Which types of cubic operator raise the lower bound

Example 1: borinic acid with its B–O–H5 angle at 140°, in 6-31G

Borinic acid (BH₃O, SMILES BO), with its B–O–H5 angle set to 140°. Its nuclei are fixed at these points, in Å:
B −0.348 −0.631 0
O 0.236 0.559 0
H3 −1.52 −0.624 0
H4 0.263 −1.642 0
H5 1.112 0.947 0
We keep 12 electrons in 22 localized RHF/6-31G orbitals, and freeze 4 core electrons. Filled in Hartree–Fock: 1 = σ(B–O), 2 = σ(B–H3), 3 = σ(B–H4), 4 = sp(O), 5 = pz(O), 6 = σ(O–H5). Empty: 7 = pz(B), 8 = σ*(B–O), 9 = σ*(B–H3), 10 = σ*(B–H4), 11 = σ*(O–H5). Outer (empty, and beyond the valence shells): 12–15 = s, px, py, pz on B; 16–19 = s, px, py, pz on O; 20 = s on H3; 21 = s on H4; 22 = s on H5.

H is the Hamiltonian in these orbitals, defined by its integrals rounded to doubles, and E₀ is its lowest singlet energy, in this finite basis and not the continuum. Energies are in millihartree, measured from the Hartree–Fock energy, rounded to −101.27213 hartree. Hartree–Fock means the solution that our iterations reach, which need not be the lowest. Bounds are proved, rounding errors included, and other numbers are only computed. The bounds are rounded outwards, and the windows between them come from the printed numbers, as do percentages. A solve can stop short of its optimum, usually by under 0.1 millihartree, so two solves of the same program can differ slightly.

A lower bound L comes from a semidefinite program that writes H − L as a sum of squares, plus terms that vanish at this electron number and spin. The P, Q and G conditions supply the squares O†O in which O is a sum of terms a_p a_q (P), of terms a†_p a†_q (Q), or of terms a†_p a_q and a constant (G). The T2′ condition supplies (C + u)†(C + u) + (C + v)(C + v)†, whose three-body parts cancel. Here C is a sum of cubic terms a†_p a_q a_r, and u and v are sums of single annihilators. We use the doublet part of T2′, in which C has spin ½ and is a sum of terms E_pq a_r, where E_pq = a†_p↑ a_q↑ + a†_p↓ a_q↓. The dual program minimizes the energy over one- and two-electron density matrices that give the vanishing terms a zero mean and no allowed square a negative one. No real state need have these relaxed density matrices. A square's mean is a quadratic form in its coefficients, so each condition says that this form's matrix has no negative eigenvalue. To write it, we normal-order the terms with respect to Hartree–Fock, and count distinct products of spin-orbital operators as orthonormal.

An upper bound comes from a trial state, for which we try two or more choices of orbitals and starting point, suggested by a rough solve with T2′, and keep the most promising. Apart from the bound, we compute the state's second-order perturbation correction, from a random sample of its terms if there are too many to sum.

A selected-CI trial state of about 500,000 determinants in localized orbitals gives E₀ ≤ −194.0, and second-order perturbation theory would lower its energy by 0.71. P, Q and G give E₀ ≥ −238.5, so the window between the bounds is 44.5 wide.

The whole T2′ matrix has rows for 22³ = 10648 index triples pqr. It gives E₀ ≥ −195.9, a window of 1.9. We now build it up by type, with u and v ranging over all orbitals. We sort the orbitals into classes: n = 4, 5 (filled, on one atom); f = 1–3, 6 (other filled); e = 7–11 (empty valence); o = 12–22 (outer). A pattern such as o†no stands for the terms a†_p a_q a_r with p in o, one of q and r in n and the other in o, and ∗ is any orbital. Each round tries adding each of several patterns, and keeps the one that gains most per new triple. We stop after 11 rounds, or sooner if we have 94% of the whole matrix's gain or fewer than three candidates.

Before trying a change, we find the lowest and the fifth-lowest eigenvalue of the enlarged T2′ matrix at the present relaxed density matrices, in thousandths. A negative eigenvalue is a violation, and any above −0.05 is shown as 0.

We consider the patterns with at most one ∗. A round's candidates are those that hold under 45% of all triples and would add something, counting as one any that would add the same triples. If that makes 20 or more, we cut them down to those that would add at least 10% to our triples, or at least 2% of all triples. If there are more than twelve candidates, we make a quick estimate of the lowest eigenvalue with each, and try the seven with the lowest ratio of that to (new triples)^0.6, and four others at random.

Round 1. We try 11 of the 66 candidates.
pattern | new triples | lowest eigenvalue | fifth
n†nf | 32 | 0 | 0
n†e∗ | 390 | −1.6 | −0.2
f†ff | 64 | −0.5 | 0
f†fe | 160 | −2.1 | −0.7
f†ee | 100 | −2.2 | 0
f†e∗ | 780 | −5.7 | −2.0
e†ff | 80 | −1.1 | 0
e†f∗ | 800 | −5.2 | −2.5
o†ne | 220 | 0 | 0
∗†ff | 352 | −2.9 | −0.2
∗†ee | 550 | −6.9 | −0.3
Gains (here and below, from the unrounded bounds), largest first: e†f∗ 2.7, ∗†ee 0.82, f†e∗ 0.80, ∗†ff 0.79, e†ff 0.12, f†fe 0.10, f†ee 0.09, n†e∗ 0.08, n†nf 0.00, f†ff 0.00, o†ne 0.00.
We add e†f∗, which makes 800 triples and gives E₀ ≥ −235.7, a window of 41.7.

Round 2, with e†f∗. We try 11 of the 51 candidates.
pattern | new triples | lowest eigenvalue | fifth
n†n∗ | 168 | −5.1 | −1.1
f†ee | 100 | −5.6 | −0.7
f†oo | 484 | −1.7 | −0.1
e†ne | 100 | −3.5 | −1.7
e†n∗ | 340 | −5.0 | −2.6
e†ee | 125 | −3.2 | −1.4
e†oo | 605 | −0.5 | −0.2
o†f∗ | 1760 | −5.9 | −2.0
o†e∗ | 2145 | −3.7 | −2.0
∗†nn | 88 | −5.7 | −1.3
∗†ee | 550 | −7.3 | −3.0
Gains, largest first: o†f∗ 8.5, ∗†ee 4.7, o†e∗ 4.6, e†n∗ 3.9, ∗†nn 3.6, n†n∗ 2.9, f†ee 1.8, e†ne 1.7, e†ee 1.1, f†oo 0.93, e†oo 0.29.
We add ∗†nn, which makes 888 triples and gives E₀ ≥ −232.1, a window of 38.1.

Round 3, with e†f∗ and ∗†nn. We try 11 of the 47 candidates.
pattern | new triples | lowest eigenvalue | fifth
n†oo | 242 | −0.7 | −0.1
f†fe | 160 | −3.4 | −1.3
f†ee | 100 | −3.4 | −0.5
e†ne | 100 | −3.3 | −1.3
e†n∗ | 320 | −3.5 | −1.9
e†ee | 125 | −3.4 | −1.5
e†eo | 550 | −1.2 | −0.6
o†nf | 176 | −3.3 | −1.2
o†ff | 176 | −3.0 | −0.9
o†fo | 968 | −1.8 | −0.9
∗†ff | 272 | −3.6 | −1.9
Gains, largest first: ∗†ff 5.2, o†nf 4.3, o†ff 3.5, f†fe 2.6, e†n∗ 2.2, o†fo 2.1, e†ne 1.3, f†ee 1.1, e†ee 1.1, e†eo 0.89, n†oo 0.41.
We add o†nf, which makes 1064 triples and gives E₀ ≥ −227.8, a window of 33.8.

Round 4, with e†f∗, ∗†nn and o†nf. We try 11 of the 43 candidates.
pattern | new triples | lowest eigenvalue | fifth
f†n∗ | 320 | −3.4 | −1.5
f†fe | 160 | −3.9 | −1.1
f†f∗ | 640 | −4.6 | −3.5
f†e∗ | 780 | −5.7 | −3.2
e†ee | 125 | −3.7 | −1.8
e†eo | 550 | −1.2 | −0.5
e†oo | 605 | −0.3 | −0.2
o†ff | 176 | −3.2 | −1.1
o†fe | 440 | −0.7 | −0.5
∗†ff | 272 | −4.0 | −2.1
∗†ee | 550 | −4.5 | −3.1
Gains, largest first: ∗†ff 9.7, o†ff 7.3, f†f∗ 6.9, f†e∗ 5.2, ∗†ee 4.9, f†fe 2.8, f†n∗ 1.6, e†ee 1.3, e†eo 1.0, o†fe 0.80, e†oo 0.41.
We add o†ff, which makes 1240 triples and gives E₀ ≥ −220.5, a window of 26.5.

Round 5, with e†f∗, ∗†nn, o†nf and o†ff. We try 11 of the 41 candidates.
pattern | new triples | lowest eigenvalue | fifth
n†n∗ | 160 | −2.3 | −1.3
f†n∗ | 320 | −3.7 | −1.6
f†fe | 160 | −3.6 | −1.4
f†f∗ | 640 | −4.6 | −3.8
f†eo | 440 | −0.8 | −0.3
f†e∗ | 780 | −5.7 | −3.2
e†n∗ | 320 | −2.6 | −1.8
e†ee | 125 | −4.1 | −1.9
o†f∗ | 1408 | −1.8 | −1.2
∗†ee | 550 | −4.6 | −3.2
∗†oo | 2662 | −2.0 | −1.0
Gains, largest first: f†f∗ 6.4, f†e∗ 4.7, ∗†ee 3.1, n†n∗ 2.9, o†f∗ 2.9, f†fe 2.6, ∗†oo 2.4, e†n∗ 2.1, f†n∗ 1.8, e†ee 1.4, f†eo 0.53.
We add n†n∗, which makes 1400 triples and gives E₀ ≥ −217.6, a window of 23.6.

Round 6, with e†f∗, ∗†nn, o†nf, o†ff and n†n∗. We try 11 of the 39 candidates.
pattern | new triples | lowest eigenvalue | fifth
n†f∗ | 288 | −1.8 | −0.8
f†n∗ | 320 | −3.0 | −1.4
f†fe | 160 | −3.0 | −1.4
f†f∗ | 640 | −4.1 | −3.3
f†e∗ | 780 | −5.9 | −3.0
e†n∗ | 320 | −2.8 | −1.2
e†oo | 605 | −0.5 | −0.2
∗†ne | 400 | −3.0 | −1.5
∗†fe | 680 | −3.4 | −1.7
∗†ee | 550 | −4.5 | −3.1
∗†eo | 2420 | −1.9 | −1.2
Gains, largest first: f†f∗ 5.5, f†e∗ 4.4, ∗†fe 4.1, ∗†ne 2.9, ∗†ee 2.8, ∗†eo 2.7, f†fe 2.1, e†n∗ 2.1, n†f∗ 1.9, f†n∗ 1.6, e†oo 0.55.
We add f†fe, which makes 1560 triples and gives E₀ ≥ −215.5, a window of 21.5.

Round 7, with e†f∗, ∗†nn, o†nf, o†ff, n†n∗ and f†fe. We try 11 of the 38 candidates.
pattern | new triples | lowest eigenvalue | fifth
n†f∗ | 288 | −1.6 | −0.8
f†n∗ | 320 | −2.6 | −1.2
f†f∗ | 480 | −3.1 | −2.0
f†e∗ | 620 | −4.0 | −0.8
f†o∗ | 1452 | −2.2 | −1.0
e†n∗ | 320 | −1.7 | −1.1
e†e∗ | 775 | −2.9 | −1.5
o†fo | 968 | −1.6 | −0.7
∗†ne | 400 | −2.1 | −1.3
∗†no | 880 | −1.5 | −0.9
∗†ee | 550 | −3.1 | −1.4
Gains, largest first: f†f∗ 3.4, f†o∗ 3.0, e†e∗ 2.7, ∗†ne 2.7, ∗†ee 2.6, o†fo 2.5, f†e∗ 2.2, ∗†no 2.2, e†n∗ 2.0, n†f∗ 1.8, f†n∗ 1.7.
We add f†f∗, which makes 2040 triples and gives E₀ ≥ −212.1, a window of 18.1.

Round 8, with e†f∗, ∗†nn, o†nf, o†ff, n†n∗, f†fe and f†f∗. We try 11 of the 34 candidates.
pattern | new triples | lowest eigenvalue | fifth
n†f∗ | 288 | −1.2 | −0.5
f†n∗ | 256 | −1.3 | −0.3
f†e∗ | 620 | −3.6 | −0.8
f†oo | 484 | −1.2 | −0.2
e†n∗ | 320 | −1.4 | −0.9
e†e∗ | 775 | −2.6 | −1.1
o†f∗ | 1408 | −1.5 | −1.0
∗†ne | 400 | −2.0 | −1.2
∗†no | 880 | −1.2 | −0.7
∗†fe | 520 | −0.9 | −0.6
∗†ee | 550 | −2.5 | −1.0
Gains, largest first: o†f∗ 3.8, ∗†ne 3.2, e†e∗ 2.9, ∗†ee 2.7, ∗†no 2.3, e†n∗ 2.2, ∗†fe 2.1, f†e∗ 2.0, n†f∗ 1.4, f†oo 0.94, f†n∗ 0.79.
We add ∗†ne, which makes 2440 triples and gives E₀ ≥ −208.9, a window of 14.9.

Round 9, with e†f∗, ∗†nn, o†nf, o†ff, n†n∗, f†fe, f†f∗ and ∗†ne. We try 11 of the 29 candidates.
pattern | new triples | lowest eigenvalue | fifth
f†e∗ | 540 | −2.4 | −0.4
f†oo | 484 | −1.1 | −0.1
e†no | 220 | −0.8 | −0.5
e†e∗ | 675 | −2.0 | −0.6
o†no | 484 | −1.0 | −0.6
o†fo | 968 | −1.3 | −0.6
o†e∗ | 1925 | −1.9 | −1.0
o†o∗ | 3993 | −2.2 | −1.4
∗†no | 880 | −1.5 | −0.9
∗†ee | 550 | −2.3 | −0.9
∗†eo | 2420 | −2.0 | −0.9
Gains, largest first: o†o∗ 5.5, o†e∗ 3.8, ∗†eo 3.0, ∗†no 2.9, o†fo 2.5, ∗†ee 2.3, o†no 1.7, e†e∗ 1.5, f†e∗ 1.4, f†oo 1.0, e†no 0.95.
We add e†no, which makes 2660 triples and gives E₀ ≥ −207.9, a window of 13.9.

Round 10, with e†f∗, ∗†nn, o†nf, o†ff, n†n∗, f†fe, f†f∗, ∗†ne and e†no. We try 11 of the 28 candidates.
pattern | new triples | lowest eigenvalue | fifth
n†e∗ | 350 | −0.8 | −0.2
n†oo | 242 | −0.3 | −0.1
f†e∗ | 540 | −2.4 | −0.4
f†oo | 484 | −1.1 | −0.2
f†o∗ | 1100 | −1.6 | −0.4
e†e∗ | 675 | −2.0 | −0.5
e†oo | 605 | −0.5 | −0.1
e†o∗ | 1155 | −0.5 | −0.3
o†fe | 440 | −0.9 | −0.5
o†oo | 1331 | −0.4 | −0.2
∗†ee | 550 | −2.3 | −0.8
Gains, largest first: ∗†ee 2.4, f†o∗ 2.1, o†fe 1.8, f†e∗ 1.5, e†e∗ 1.5, e†o∗ 1.5, n†e∗ 1.1, f†oo 1.0, o†oo 0.95, e†oo 0.59, n†oo 0.33.
We add ∗†ee, which makes 3210 triples and gives E₀ ≥ −205.6, a window of 11.6.

Round 11, with e†f∗, ∗†nn, o†nf, o†ff, n†n∗, f†fe, f†f∗, ∗†ne, e†no and ∗†ee. We try 11 of the 24 candidates.
pattern | new triples | lowest eigenvalue | fifth
n†oo | 242 | −0.3 | −0.1
f†oo | 484 | −1.7 | −0.1
f†o∗ | 1100 | −2.6 | −0.4
e†o∗ | 1155 | −0.5 | −0.2
o†no | 484 | −1.4 | −0.5
o†fo | 968 | −1.7 | −0.7
o†eo | 1210 | −1.8 | −0.6
o†oo | 1331 | −0.4 | −0.2
o†o∗ | 3993 | −2.0 | −1.3
∗†no | 660 | −1.4 | −0.5
∗†fo | 1144 | −1.7 | −0.7
Gains, largest first: o†o∗ 6.1, ∗†fo 3.4, o†fo 3.2, f†o∗ 2.6, ∗†no 2.4, o†no 2.2, o†eo 1.8, f†oo 1.3, e†o∗ 1.2, o†oo 0.88, n†oo 0.38.
We add o†no, which makes 3694 triples and gives E₀ ≥ −203.4, a window of 9.4.

So 35% of the triples gain 35.1 of the possible 42.6, or 82%.

Example 2: borinic acid with its B–O–H5 angle at 100°, in 6-31G

The definitions and methods carry over from above, with every symbol now referring to this example.

Borinic acid (BH₃O, SMILES BO), with its B–O–H5 angle set to 100°. Its nuclei are fixed at these points, in Å:
B −0.128 −0.674 0
O 0.014 0.644 0
H3 −1.232 −1.069 0
H4 0.792 −1.415 0
H5 0.97 0.708 0
We keep 12 electrons in 22 localized RHF/6-31G orbitals, and freeze 4 core electrons. Filled in Hartree–Fock: 1 = σ(B–O), 2 = σ(B–H3), 3 = σ(B–H4), 4 = sp(O), 5 = pz(O), 6 = σ(O–H5). Empty: 7 = pz(B), 8 = σ*(B–O), 9 = σ*(B–H3), 10 = σ*(B–H4), 11 = σ*(O–H5). Outer (empty, and beyond the valence shells): 12–15 = s, px, py, pz on B; 16–19 = s, px, py, pz on O; 20 = s on H3; 21 = s on H4; 22 = s on H5.

Energies are in millihartree, measured from the Hartree–Fock energy, rounded to −101.26294 hartree.

A selected-CI trial state of about 1.8 million determinants in localized orbitals gives E₀ ≤ −198.2, and second-order perturbation theory would lower its energy by 0.21. P, Q and G give E₀ ≥ −242.2, so the window between the bounds is 44.0 wide.

The whole T2′ matrix has rows for 22³ = 10648 index triples pqr. It gives E₀ ≥ −199.7, a window of 1.5. We now build it up by type, with u and v ranging over all orbitals. We sort the orbitals into classes: n = 4, 5 (filled, on one atom); f = 1–3, 6 (other filled); e = 7–22 (empty). A pattern such as e†ne stands for the terms a†_p a_q a_r with p in e, one of q and r in n and the other in e.

We consider the patterns with a class for every index.

Round 1. We try 11 of the 18 candidates.
pattern | new triples | lowest eigenvalue | fifth
n†nn | 8 | 0 | 0
n†fe | 256 | −1.1 | 0
n†ee | 512 | −0.8 | 0
f†nf | 64 | 0 | 0
f†ff | 64 | −0.6 | 0
f†fe | 512 | −2.7 | −1.9
f†ee | 1024 | −8.1 | 0
e†ne | 1024 | −2.6 | −1.4
e†ff | 256 | −3.3 | 0
e†fe | 2048 | −4.2 | −2.9
e†ee | 4096 | −3.6 | −1.7
Gains (here and below, from the unrounded bounds), largest first: e†fe 3.3, f†ee 1.6, e†ff 0.89, e†ee 0.82, e†ne 0.38, f†fe 0.36, n†ee 0.02, n†nn 0.00, n†fe 0.00, f†nf 0.00, f†ff 0.00.
We add e†ff, which makes 256 triples and gives E₀ ≥ −241.3, a window of 43.1.

Round 2, with e†ff. We try 11 of the 17 candidates.
pattern | new triples | lowest eigenvalue | fifth
n†nn | 8 | −0.4 | 0
n†ne | 128 | −4.4 | −0.7
n†ee | 512 | −0.8 | 0
f†nn | 16 | 0 | 0
f†nf | 64 | −0.2 | 0
f†ne | 256 | −2.7 | −0.2
f†fe | 512 | −4.5 | −3.6
f†ee | 1024 | −6.7 | 0
e†nn | 64 | −3.0 | −0.1
e†nf | 256 | −7.4 | −1.2
e†ne | 1024 | −2.5 | −1.4
Gains, largest first: e†nf 5.9, f†fe 2.7, n†ne 1.6, f†ee 1.1, f†ne 0.85, e†nn 0.82, e†ne 0.73, n†nn 0.07, f†nf 0.04, n†ee 0.01, f†nn 0.01.
We add e†nf, which makes 512 triples and gives E₀ ≥ −235.4, a window of 37.2.

Round 3, with e†ff and e†nf. We try 11 of the 16 candidates.
pattern | new triples | lowest eigenvalue | fifth
n†nn | 8 | −0.7 | 0
n†nf | 32 | −0.7 | −0.1
n†ne | 128 | −5.2 | −0.8
n†ff | 32 | −0.4 | −0.1
n†ee | 512 | −1.0 | 0
f†nn | 16 | −0.1 | 0
f†ne | 256 | −2.4 | −0.5
f†ff | 64 | −1.4 | −0.3
f†fe | 512 | −5.0 | −3.0
e†nn | 64 | −7.1 | −1.5
e†fe | 2048 | −3.8 | −2.5
Gains, largest first: e†nn 7.9, e†fe 4.4, n†ne 3.6, f†fe 2.9, f†ne 1.5, f†ff 0.68, n†nf 0.36, n†nn 0.28, n†ff 0.16, n†ee 0.09, f†nn 0.05.
We add e†nn, which makes 576 triples and gives E₀ ≥ −227.5, a window of 29.3.

Round 4, with e†ff, e†nf and e†nn. We try 11 of the 15 candidates.
pattern | new triples | lowest eigenvalue | fifth
n†nn | 8 | −1.1 | 0
n†nf | 32 | −1.0 | −0.3
n†ne | 128 | −2.9 | −0.5
n†fe | 256 | −1.5 | −0.7
n†ee | 512 | −0.1 | 0
f†nn | 16 | −0.7 | 0
f†nf | 64 | −1.8 | −0.3
f†ne | 256 | −1.6 | −0.4
f†ff | 64 | −1.6 | −0.3
f†fe | 512 | −4.0 | −2.5
e†fe | 2048 | −3.9 | −3.0
Gains, largest first: e†fe 5.1, f†fe 4.2, n†ne 2.1, f†ff 1.1, n†fe 1.0, f†ne 0.87, n†nf 0.71, f†nf 0.61, n†nn 0.49, f†nn 0.20, n†ee 0.07.
We add n†nn, which makes 584 triples and gives E₀ ≥ −227.0, a window of 28.8.

Round 5, with e†ff, e†nf, e†nn and n†nn. We try 11 of the 14 candidates.
pattern | new triples | lowest eigenvalue | fifth
n†nf | 32 | −1.1 | −0.3
n†ne | 128 | −2.3 | −0.5
n†ff | 32 | −0.7 | −0.2
n†fe | 256 | −1.4 | −0.7
n†ee | 512 | −0.2 | 0
f†nn | 16 | −0.2 | 0
f†nf | 64 | −1.7 | −0.4
f†ff | 64 | −1.7 | −0.3
f†fe | 512 | −4.1 | −2.4
f†ee | 1024 | −3.8 | 0
e†ee | 4096 | −5.5 | −3.6
Gains, largest first: e†ee 5.1, f†fe 4.4, n†ne 1.8, f†ff 1.2, n†fe 1.0, n†nf 0.80, f†ee 0.70, f†nf 0.62, n†ff 0.37, n†ee 0.13, f†nn 0.11.
We add n†nf, which makes 616 triples and gives E₀ ≥ −226.2, a window of 28.0.

Round 6, with e†ff, e†nf, e†nn, n†nn and n†nf. We try 11 of the 13 candidates.
pattern | new triples | lowest eigenvalue | fifth
n†ne | 128 | −1.8 | −0.5
n†ff | 32 | −0.7 | −0.2
n†fe | 256 | −1.4 | −0.6
f†nn | 16 | −0.2 | −0.1
f†nf | 64 | −1.4 | −0.3
f†ne | 256 | −1.5 | −0.5
f†ff | 64 | −1.8 | −0.4
f†fe | 512 | −4.7 | −2.3
f†ee | 1024 | −6.8 | 0
e†fe | 2048 | −4.0 | −2.9
e†ee | 4096 | −5.5 | −3.5
Gains, largest first: e†fe 5.6, e†ee 5.0, f†fe 4.3, n†ne 1.8, f†ee 1.3, f†ff 1.2, n†fe 0.88, f†ne 0.76, f†nf 0.51, n†ff 0.38, f†nn 0.13.
We add f†ff, which makes 680 triples and gives E₀ ≥ −225.0, a window of 26.8.

Round 7, with e†ff, e†nf, e†nn, n†nn, n†nf and f†ff.
pattern | new triples | lowest eigenvalue | fifth
n†ne | 128 | −2.2 | −0.6
n†ff | 32 | −0.8 | −0.2
n†fe | 256 | −1.4 | −0.8
n†ee | 512 | −1.7 | 0
f†nn | 16 | −2.0 | 0
f†nf | 64 | −1.4 | −0.4
f†ne | 256 | −1.2 | −0.5
f†fe | 512 | −3.8 | −2.3
f†ee | 1024 | −10.0 | −1.4
e†ne | 1024 | −3.5 | −2.2
e†fe | 2048 | −4.9 | −3.6
e†ee | 4096 | −5.3 | −3.6
Gains, largest first: e†fe 7.1, e†ee 5.3, f†fe 4.0, e†ne 3.9, f†ee 2.3, n†ne 2.0, n†fe 0.83, f†ne 0.69, f†nf 0.62, n†ee 0.49, n†ff 0.24, f†nn 0.16.
We add n†ne, which makes 808 triples and gives E₀ ≥ −223.0, a window of 24.8.

Round 8, with e†ff, e†nf, e†nn, n†nn, n†nf, f†ff and n†ne.
pattern | new triples | lowest eigenvalue | fifth
n†ff | 32 | −0.8 | −0.2
n†fe | 256 | −1.4 | −0.7
n†ee | 512 | −1.6 | 0
f†nn | 16 | −1.4 | 0
f†nf | 64 | −0.9 | −0.4
f†ne | 256 | −0.6 | −0.2
f†fe | 512 | −3.9 | −2.1
f†ee | 1024 | −8.5 | −1.3
e†ne | 1024 | −3.2 | −1.4
e†fe | 2048 | −4.8 | −3.5
e†ee | 4096 | −3.8 | −3.0
Gains, largest first: e†fe 7.6, e†ee 4.3, e†ne 3.9, f†fe 3.2, f†ee 2.0, n†fe 1.1, f†ne 0.59, n†ee 0.54, f†nf 0.50, n†ff 0.28, f†nn 0.10.
We add n†ff, which makes 840 triples and gives E₀ ≥ −222.8, a window of 24.6.

Round 9, with e†ff, e†nf, e†nn, n†nn, n†nf, f†ff, n†ne and n†ff.
pattern | new triples | lowest eigenvalue | fifth
n†fe | 256 | −1.4 | −0.7
n†ee | 512 | −1.9 | −0.1
f†nn | 16 | −1.4 | 0
f†nf | 64 | −2.0 | −0.6
f†ne | 256 | −0.5 | −0.2
f†fe | 512 | −3.9 | −2.1
f†ee | 1024 | −8.6 | −1.4
e†ne | 1024 | −3.3 | −1.6
e†fe | 2048 | −4.9 | −3.6
e†ee | 4096 | −3.8 | −3.0
Gains, largest first: e†fe 7.7, e†ee 4.3, e†ne 4.0, f†fe 3.2, f†ee 2.1, n†fe 1.1, n†ee 0.61, f†ne 0.61, f†nf 0.55, f†nn 0.12.
We add f†nf, which makes 904 triples and gives E₀ ≥ −222.2, a window of 24.0.

Round 10, with e†ff, e†nf, e†nn, n†nn, n†nf, f†ff, n†ne, n†ff and f†nf.
pattern | new triples | lowest eigenvalue | fifth
n†fe | 256 | −1.3 | −0.6
n†ee | 512 | −2.0 | −0.1
f†nn | 16 | −1.5 | 0
f†ne | 256 | −0.5 | −0.2
f†fe | 512 | −4.2 | −2.1
f†ee | 1024 | −8.9 | −1.6
e†ne | 1024 | −3.3 | −2.0
e†fe | 2048 | −5.0 | −3.6
e†ee | 4096 | −3.9 | −3.0
Gains, largest first: e†fe 8.1, e†ne 4.3, e†ee 4.3, f†fe 3.3, f†ee 2.1, n†fe 1.1, n†ee 0.65, f†ne 0.63, f†nn 0.12.
We add f†nn, which makes 920 triples and gives E₀ ≥ −222.1, a window of 23.9.

Round 11, with e†ff, e†nf, e†nn, n†nn, n†nf, f†ff, n†ne, n†ff, f†nf and f†nn.
pattern | new triples | lowest eigenvalue | fifth
n†fe | 256 | −1.2 | −0.6
n†ee | 512 | −2.2 | −0.1
f†ne | 256 | −0.5 | −0.2
f†fe | 512 | −4.3 | −2.2
f†ee | 1024 | −8.5 | −1.5
e†ne | 1024 | −3.2 | −1.9
e†fe | 2048 | −5.3 | −3.6
e†ee | 4096 | −4.0 | −3.0
Gains, largest first: e†fe 8.8, e†ne 4.4, e†ee 4.3, f†fe 3.3, f†ee 2.2, n†fe 1.1, n†ee 0.71, f†ne 0.63.
We add f†fe, which makes 1432 triples and gives E₀ ≥ −218.8, a window of 20.6.

So 13% of the triples gain 23.4 of the possible 42.5, or 55%.

Example 3: [H₂B···H···H]⁺ with H1 1.86 Å from B and 0.82 Å from H5 (singlet), in 6-31G

The definitions and methods carry over from above, with every symbol now referring to this example.

The reacting complex [H₂B···H···H]⁺, with H1 1.86 Å from B and 0.82 Å from H5, in a straight line. Its nuclei are fixed at these points, in Å:
H1 0 0 −1.485
B 0 0 0.375
H3 0 1.008 0.957
H4 0 −1.008 0.957
H5 0 0 −2.305
We keep 6 electrons in 16 localized RHF/6-31G orbitals, and freeze 2 core electrons. Filled in Hartree–Fock: 1 = σ(H1–H5), 2 = σ(B–H3), 3 = σ(B–H4). Empty: 4 = σ*(H1–H5), 5 = px(B), 6 = sp(B), 7 = σ*(B–H3), 8 = σ*(B–H4). Outer (empty, and beyond the valence shells): 9 = s on H1; 10–13 = s, px, py, pz on B; 14 = s on H3; 15 = s on H4; 16 = s on H5.

Energies are in millihartree, measured from the Hartree–Fock energy, rounded to −26.54940 hartree.

A selected-CI trial state of about 20,000 determinants in natural orbitals gives E₀ ≤ −80.82, and second-order perturbation theory would lower its energy by 0.01. P, Q and G give E₀ ≥ −89.11, so the window between the bounds is 8.29 wide.

The whole T2′ matrix has rows for 16³ = 4096 index triples pqr. It gives E₀ ≥ −81.06, a window of 0.24. We now build it up by type, with u and v ranging over all orbitals. We sort the orbitals into classes: f = 1–3 (filled); e = 4–8 (empty valence); o = 9–16 (outer). A pattern such as o†fo stands for the terms a†_p a_q a_r with p in o, one of q and r in f and the other in o.

We consider the patterns with a class for every index.

Round 1. We try 11 of the 18 candidates.
pattern | new triples | lowest eigenvalue | fifth
f†ff | 27 | −4.5 | 0
f†fe | 90 | −2.6 | −0.5
f†ee | 75 | −4.7 | 0
f†eo | 240 | 0 | 0
e†ff | 45 | −1.8 | 0
e†fe | 150 | −2.5 | −0.5
e†ee | 125 | −1.2 | −0.2
o†fe | 240 | 0 | 0
o†fo | 384 | 0 | 0
o†ee | 200 | 0 | 0
o†eo | 640 | 0 | 0
Gains (here and below, from the unrounded bounds), largest first: f†ee 0.62, e†ff 0.43, e†fe 0.21, f†fe 0.15, f†ff 0.09, e†ee 0.02, f†eo 0.00, o†fe 0.00, o†fo 0.00, o†ee 0.00, o†eo 0.00.
We add e†ff, which makes 45 triples and gives E₀ ≥ −88.67, a window of 7.85.

Round 2, with e†ff. We try 11 of the 17 candidates.
pattern | new triples | lowest eigenvalue | fifth
f†ff | 27 | −5.1 | −0.3
f†fe | 90 | −4.1 | −2.3
f†ee | 75 | −3.9 | 0
f†eo | 240 | 0 | 0
e†fe | 150 | −2.5 | −0.8
e†fo | 240 | −0.2 | 0
e†ee | 125 | −2.4 | −1.0
e†oo | 320 | 0 | 0
o†ff | 72 | −1.7 | −0.1
o†ee | 200 | −0.9 | −0.1
o†oo | 512 | −0.3 | 0
Gains, largest first: f†fe 0.77, o†ff 0.67, e†fe 0.53, f†ee 0.46, o†ee 0.35, e†ee 0.34, f†ff 0.33, o†oo 0.16, e†fo 0.06, e†oo 0.01, f†eo 0.00.
We add f†ff, which makes 72 triples and gives E₀ ≥ −88.34, a window of 7.52.

Round 3, with e†ff and f†ff. We try 11 of the 16 candidates.
pattern | new triples | lowest eigenvalue | fifth
f†fe | 90 | −4.7 | −2.0
f†ee | 75 | −8.7 | −0.9
f†eo | 240 | −0.9 | 0
f†oo | 192 | −0.4 | 0
e†fe | 150 | −4.3 | −1.5
e†ee | 125 | −2.3 | −0.9
e†oo | 320 | −0.1 | 0
o†ff | 72 | −2.0 | −0.2
o†fe | 240 | −0.9 | −0.2
o†fo | 384 | −0.7 | −0.1
o†ee | 200 | −1.1 | −0.2
Gains, largest first: o†ff 1.0, f†ee 0.92, e†fe 0.88, f†fe 0.81, o†ee 0.54, e†ee 0.47, o†fe 0.28, o†fo 0.18, f†eo 0.07, f†oo 0.02, e†oo 0.02.
We add o†ff, which makes 144 triples and gives E₀ ≥ −87.33, a window of 6.51.

Round 4, with e†ff, f†ff and o†ff. We try 11 of the 15 candidates.
pattern | new triples | lowest eigenvalue | fifth
f†fe | 90 | −4.1 | −2.1
f†ee | 75 | −8.0 | −0.8
f†eo | 240 | −0.4 | 0
e†fe | 150 | −4.0 | −1.7
e†fo | 240 | −0.5 | −0.1
e†ee | 125 | −2.2 | −0.8
e†eo | 400 | −0.3 | −0.1
o†fe | 240 | −0.8 | −0.2
o†fo | 384 | −0.6 | −0.1
o†eo | 640 | −0.6 | −0.1
o†oo | 512 | −0.1 | 0
Gains, largest first: e†fe 1.3, f†fe 1.0, f†ee 0.84, e†ee 0.63, o†fe 0.41, o†fo 0.26, o†eo 0.25, e†fo 0.20, e†eo 0.19, f†eo 0.06, o†oo 0.05.
We add f†ee, which makes 219 triples and gives E₀ ≥ −86.49, a window of 5.67.

Round 5, with e†ff, f†ff, o†ff and f†ee. We try 11 of the 14 candidates.
pattern | new triples | lowest eigenvalue | fifth
f†fe | 90 | −2.1 | −0.6
f†eo | 240 | −1.9 | 0
f†oo | 192 | −2.0 | 0
e†fe | 150 | −3.6 | −1.8
e†fo | 240 | −1.6 | −0.2
e†ee | 125 | −1.5 | −0.6
e†eo | 400 | −0.3 | −0.1
o†fe | 240 | −0.8 | −0.2
o†fo | 384 | −1.6 | −0.2
o†eo | 640 | −0.6 | −0.1
o†oo | 512 | −0.2 | 0
Gains, largest first: e†fe 1.4, o†fo 0.88, f†fe 0.79, e†fo 0.54, e†ee 0.54, o†fe 0.47, f†eo 0.43, f†oo 0.40, o†eo 0.28, e†eo 0.22, o†oo 0.06.
We add e†fe, which makes 369 triples and gives E₀ ≥ −85.05, a window of 4.23.

Round 6, with e†ff, f†ff, o†ff, f†ee and e†fe. We try 11 of the 13 candidates.
pattern | new triples | lowest eigenvalue | fifth
f†fe | 90 | −1.0 | −0.2
f†eo | 240 | −1.6 | −0.2
f†oo | 192 | −1.6 | 0
e†fo | 240 | −1.5 | −0.3
e†ee | 125 | −0.9 | −0.3
e†eo | 400 | −0.3 | −0.1
o†fe | 240 | −1.1 | −0.4
o†fo | 384 | −1.6 | −0.6
o†ee | 200 | −0.5 | −0.1
o†eo | 640 | −0.6 | −0.1
o†oo | 512 | −0.1 | 0
Gains, largest first: o†fo 1.3, o†fe 0.70, e†fo 0.69, f†fe 0.62, f†eo 0.58, f†oo 0.58, o†eo 0.39, e†ee 0.34, e†eo 0.28, o†ee 0.26, o†oo 0.09.
We add f†fe, which makes 459 triples and gives E₀ ≥ −84.43, a window of 3.61.

Round 7, with e†ff, f†ff, o†ff, f†ee, e†fe and f†fe.
pattern | new triples | lowest eigenvalue | fifth
f†fo | 144 | −0.3 | 0
f†eo | 240 | −1.2 | −0.2
f†oo | 192 | −1.3 | 0
e†fo | 240 | −1.2 | −0.2
e†ee | 125 | −0.7 | −0.2
e†eo | 400 | −0.2 | −0.1
e†oo | 320 | −0.1 | 0
o†fe | 240 | −0.7 | −0.3
o†fo | 384 | −1.5 | −0.5
o†ee | 200 | −0.3 | −0.1
o†eo | 640 | −0.4 | −0.1
o†oo | 512 | −0.1 | 0
Gains, largest first: o†fo 1.2, e†fo 0.59, o†fe 0.57, f†eo 0.44, f†oo 0.44, e†ee 0.37, o†eo 0.35, o†ee 0.24, e†eo 0.22, f†fo 0.17, o†oo 0.11, e†oo 0.07.
We add o†fo, which makes 843 triples and gives E₀ ≥ −83.25, a window of 2.43.

Round 8, with e†ff, f†ff, o†ff, f†ee, e†fe, f†fe and o†fo.
pattern | new triples | lowest eigenvalue | fifth
f†fo | 144 | −0.1 | 0
f†eo | 240 | −0.9 | −0.1
f†oo | 192 | −0.3 | 0
e†fo | 240 | −0.7 | −0.3
e†ee | 125 | −0.4 | −0.1
e†eo | 400 | −0.1 | 0
e†oo | 320 | 0 | 0
o†fe | 240 | −0.5 | −0.2
o†ee | 200 | −0.3 | −0.1
o†eo | 640 | −0.2 | −0.1
o†oo | 512 | −0.1 | 0
Gains, largest first: f†eo 0.74, e†fo 0.71, o†fe 0.58, e†ee 0.26, o†eo 0.25, o†ee 0.21, f†oo 0.16, e†eo 0.15, f†fo 0.13, o†oo 0.10, e†oo 0.06.
We add f†eo, which makes 1083 triples and gives E₀ ≥ −82.51, a window of 1.69.

Round 9, with e†ff, f†ff, o†ff, f†ee, e†fe, f†fe, o†fo and f†eo.
pattern | new triples | lowest eigenvalue | fifth
f†fo | 144 | 0 | 0
f†oo | 192 | −0.5 | 0
e†fo | 240 | −0.5 | −0.4
e†ee | 125 | −0.2 | −0.1
e†eo | 400 | −0.1 | 0
e†oo | 320 | 0 | 0
o†fe | 240 | −0.4 | −0.2
o†ee | 200 | −0.2 | −0.1
o†eo | 640 | −0.1 | −0.1
o†oo | 512 | −0.1 | 0
Gains, largest first: o†fe 0.52, e†fo 0.49, f†oo 0.33, e†ee 0.23, o†eo 0.18, o†ee 0.17, e†eo 0.09, o†oo 0.08, f†fo 0.07, e†oo 0.05.
We add o†fe, which makes 1323 triples and gives E₀ ≥ −81.99, a window of 1.17.

Round 10, with e†ff, f†ff, o†ff, f†ee, e†fe, f†fe, o†fo, f†eo and o†fe.
pattern | new triples | lowest eigenvalue | fifth
f†fo | 144 | 0 | 0
f†oo | 192 | −0.5 | −0.1
e†fo | 240 | −0.3 | −0.2
e†ee | 125 | −0.2 | 0
e†eo | 400 | 0 | 0
e†oo | 320 | 0 | 0
o†ee | 200 | −0.2 | −0.1
o†eo | 640 | −0.1 | 0
o†oo | 512 | 0 | 0
Gains, largest first: e†fo 0.33, f†oo 0.23, e†ee 0.18, o†ee 0.12, o†eo 0.12, e†eo 0.06, o†oo 0.06, f†fo 0.05, e†oo 0.03.
We add e†ee, which makes 1448 triples and gives E₀ ≥ −81.81, a window of 0.99.

Round 11, with e†ff, f†ff, o†ff, f†ee, e†fe, f†fe, o†fo, f†eo, o†fe and e†ee.
pattern | new triples | lowest eigenvalue | fifth
f†fo | 144 | −0.1 | 0
f†oo | 192 | −0.4 | −0.1
e†fo | 240 | −0.3 | −0.2
e†eo | 400 | −0.1 | 0
e†oo | 320 | −0.1 | 0
o†ee | 200 | −0.1 | −0.1
o†eo | 640 | −0.1 | 0
o†oo | 512 | −0.1 | 0
Gains, largest first: e†fo 0.30, f†oo 0.22, o†eo 0.15, o†ee 0.13, o†oo 0.07, e†eo 0.06, f†fo 0.04, e†oo 0.02.
We add e†fo, which makes 1688 triples and gives E₀ ≥ −81.51, a window of 0.69.

So 41% of the triples gain 7.60 of the possible 8.05, or 94%.